Choosing moments to bound the energy of a C₁₄H₁₄ non-Kekulé diradical with one hexagon in the Hubbard model

The molecule is C₁₄H₁₄, with the SMILES [CH2]C([CH2])=CC(=C)c1cccc(C=C)c1. Its 14 carbons, numbered in that order, have one π orbital each, and the 14 bonds are 1–2–3, 4–5–6, 7–8–…–13, 2–4, 5–7, 7–14 and 11–14. The Hamiltonian is H = −t Σ hᵢⱼ + U Σ nᵢ↑nᵢ↓, where hᵢⱼ = Σσ (c†ᵢσ cⱼσ + h.c.) hops along a bond. Here t = 1 and U = 2, so energies are in units of t.

E₀ is the lowest energy of this finite lattice model with 14 π electrons. Which of 11 families of constraints raise a lower bound on it most cheaply?

Bounds are rounded outwards (lower ones down, upper ones up). Unless stated otherwise, gaps and percentages come from the printed numbers.

The Hückel levels are ±2.285, ±1.927, ±1.553, ±1.262, ±0.800, ±0.648 and 0 (twice), so 14 free electrons leave an open shell, with two in the two orbitals at 0, at a total of −16.95. With the interaction, the best determinant found, with Sᶻ = 1, gives E₀ ≤ −10.6405, and a matrix-product state of bond dimension 200 gives E₀ ≤ −11.4648. Their difference, 0.8243, serves as the correlation energy.

A ground state makes the matrix ⟨A†B⟩ positive semidefinite for A, B in any list of operators, and has ⟨A†(Σnᵢ − 14)⟩ = 0, so the least ⟨H⟩ under these conditions is a lower bound. The first list has 1, cᵢσ, nᵢ, nᵢ↑nᵢ↓, cᵢ↑cᵢ↓, the spins Sᵢ and their adjoints. Averaging over spin rotations, particle–hole conjugation and the symmetry (1↔3) leaves 371 unknown moments, and the bound is −16.9501, which up to rounding is no better than dropping the interaction. No state has the optimal moments found. They make atom 12 empty, single and double with probabilities p₀ = 0.000, p₁ = 1.000 and p₂ = 0.000, for which Cauchy–Schwarz limits √(⟨h₁₁,₁₂⟩² + ⟨h₁₂,₁₃⟩²) to √(8p₁)(√p₀ + √p₂) = 0.00, yet they have √(0.810² + 1.823²) = 1.99.

At atom 2 the equations of motion are
  [c₂↑, H] = −c₁↑ − c₃↑ − c₄↑ + 2n₂↓c₂↑,
  [n₂↓c₂↑, H] = 2n₂↓c₂↑ − (n₂↓c₁↑ − S⁻₂c₁↓ + c†₁↓c₂↑c₂↓) − (n₂↓c₃↑ − S⁻₂c₃↓ + c†₃↓c₂↑c₂↓) − (n₂↓c₄↑ − S⁻₂c₄↓ + c†₄↓c₂↑c₂↓).
They suggest some of these 11 candidates, each taken together with adjoints, spin-rotated images and i ↔ j:
- Hubbard operators: nᵢ↓cᵢ↑ on the 14 atoms
- hops: Σσ c†ᵢσ cⱼσ on the 14 bonds
- spin-flip hops: c†ᵢ↑cⱼ↓ on the 14 bonds
- spin-dressed electrons: Sᶻᵢcⱼ↑ + S⁻ᵢcⱼ↓ on the 14 bonds
- charge-dressed electrons: nᵢcⱼ↑ on the 14 bonds
- spin twists: Sᵢ×Sⱼ on the 14 bonds
- distant spin dressings: Sᶻᵢcₖ↑ + S⁻ᵢcₖ↓ on the 18 pairs i, k two bonds apart
- distant pairs: cᵢσ cₖσ′ on the 18 pairs i, k two bonds apart
- two-site density matrices: ρ ⪰ 0 on the 14 bonds
- three-site density matrices: ρ ⪰ 0 on the 18 connected triples
- stationarity conditions: ⟨[H, A†B]⟩ = 0, true of any eigenstate, for A and B of the form cᵢ↑ or nᵢ↓cᵢ↑

Each round tries every candidate left. The table gives the share of the remaining gap that it closes, and in brackets the moments that it adds. Of those that close at least 2% and a third of the round's largest share, the best per added moment is kept. A row ends when its family is kept. We stop after six rounds. Figures for sets whose bounds aren't printed use unrounded values.

candidate | round 1 | round 2 | round 3 | round 4 | round 5 | round 6
Hubbard operators | 87% (115) | 81% (102)
hops | 43% (302) | 24% (302) | 0% (302) | 0% (302) | 7% (235) | 6% (235)
spin-flip hops | 5% (158) | 20% (158) | 2% (158) | 9% (158) | 0.2% (124) | 2% (124)
spin-dressed electrons | 0% (298) | 48% (285) | 62% (429)
charge-dressed electrons | 58% (298) | 37% (285) | 20% (429) | 11% (677) | 16% (594) | 16% (884)
spin twists | 0% (79) | 18% (79) | 3% (79) | 6% (79) | 0% (62) | 1% (62)
distant spin dressings | 0% (426) | 14% (426) | 41% (607) | 46% (973) | 30% (940)
distant pairs | 0% (481) | 7% (481) | 0.4% (448) | 10% (448) | 0% (431) | 0% (399)
two-site density matrices | 34% (13)
three-site density matrices | 68% (612) | 51% (599) | 27% (566) | 29% (483)
stationarity conditions | 0% (156) | 0% (156) | 5% (111) | 3% (111) | 8% (94) | 4% (94)

round | added | moments | largest block | seconds for the kept set | E₀ ≥ | gap/correlation energy
1 | two-site density matrices | 384 | 14 | 0.2 | −15.0953 | 440%
2 | Hubbard operators | 486 | 26 | 0.3 | −12.1617 | 85%
3 | spin-dressed electrons | 915 | 52 | 0.7 | −11.7312 | 32%
4 | three-site density matrices | 1398 | 52 | 2.7 | −11.6550 | 23%
5 | distant spin dressings | 2338 | 85 | 8.0 | −11.5983 | 16%
6 | hops | 2573 | 85 | 9.3 | −11.5900 | 15%

The spin-dressed electrons work together with the two-site density matrices: they raise the bound by under 0.001 in round 1, but by 1.757 in round 2. Once the Hubbard operators are in, the gain from three-site density matrices falls from 1.867 to 0.191. Leaving one family out of the final set multiplies its gap by 1.00 (two-site density matrices), 2.1 (Hubbard operators), 2.5 (spin-dressed electrons), 1.16 (three-site density matrices), 1.41 (distant spin dressings) and 1.07 (hops).

Here are some uncertified moments of the optima found, beside the symmetry-averaged trial state's. Some spin correlations are left out.

moment | round 1 | round 2 | round 6 | trial state
⟨n₁↑n₁↓⟩ | 0.048 | 0.067 | 0.095 | 0.097
⟨n₂↑n₂↓⟩ | 0.049 | 0.177 | 0.186 | 0.188
⟨n₄↑n₄↓⟩ | 0.049 | 0.105 | 0.141 | 0.145
⟨n₅↑n₅↓⟩ | 0.053 | 0.169 | 0.182 | 0.185
⟨n₆↑n₆↓⟩ | 0.053 | 0.085 | 0.112 | 0.122
⟨h₁₂⟩ | 1.172 | 1.163 | 1.119 | 1.131
⟨h₂₄⟩ | 1.075 | 0.942 | 0.971 | 0.940
⟨h₄₅⟩ | 1.189 | 1.077 | 1.084 | 1.057
⟨h₅₆⟩ | 1.221 | 1.297 | 1.279 | 1.326
⟨h₅₇⟩ | 0.912 | 0.754 | 0.734 | 0.692
⟨S₁·S₂⟩ | – | – | −0.232 | −0.235
⟨S₂·S₄⟩ | – | – | −0.165 | −0.153
⟨S₄·S₅⟩ | – | – | −0.205 | −0.191
⟨S₅·S₆⟩ | – | – | −0.291 | −0.304

The mean occupations per one-electron orbital, each rounded on its own, are:

level | round 1 | round 2 | round 6 | trial state
−2.285 | 1.994 | 1.977 | 1.962 | 1.964
−1.927 | 1.991 | 1.968 | 1.952 | 1.952
−1.553 | 1.989 | 1.952 | 1.945 | 1.941
−1.262 | 1.996 | 1.930 | 1.931 | 1.933
−0.800 | 1.992 | 1.848 | 1.893 | 1.905
−0.648 | 1.982 | 1.792 | 1.873 | 1.896
0.000 | 1.000 | 1.000 | 1.000 | 1.000
0.648 | 0.018 | 0.209 | 0.127 | 0.104
0.800 | 0.008 | 0.152 | 0.107 | 0.095
1.262 | 0.004 | 0.070 | 0.069 | 0.067
1.553 | 0.011 | 0.048 | 0.055 | 0.059
1.927 | 0.009 | 0.032 | 0.048 | 0.047
2.285 | 0.006 | 0.023 | 0.038 | 0.036

With the multipliers checked in interval arithmetic, the families kept give −11.5900 ≤ E₀ ≤ −11.4648. For other values of U, here is the bracket with the first list and Hubbard operators, and the share of it that one more family closes.

U | 1 | 4 | 8 | 16
E₀ ≤ | −13.958 | −7.881 | −4.478 | −2.328
E₀ ≥ | −14.269 | −9.190 | −5.936 | −3.327
hops | 0% | 0% | 0% | 0%
spin-flip hops | 0% | 0% | 0% | 0%
spin-dressed electrons | 66% | 56% | 56% | 59%
charge-dressed electrons | 16% | 20% | 20% | 17%
spin twists | 0% | 0% | 0% | 0%
distant spin dressings | 53% | 30% | 20% | 11%
distant pairs | 0% | 0% | 0% | 0%
two-site density matrices | 0% | 0% | 0% | 0%
three-site density matrices | 30% | 28% | 35% | 43%
stationarity conditions | 0% | 0% | 0% | 0%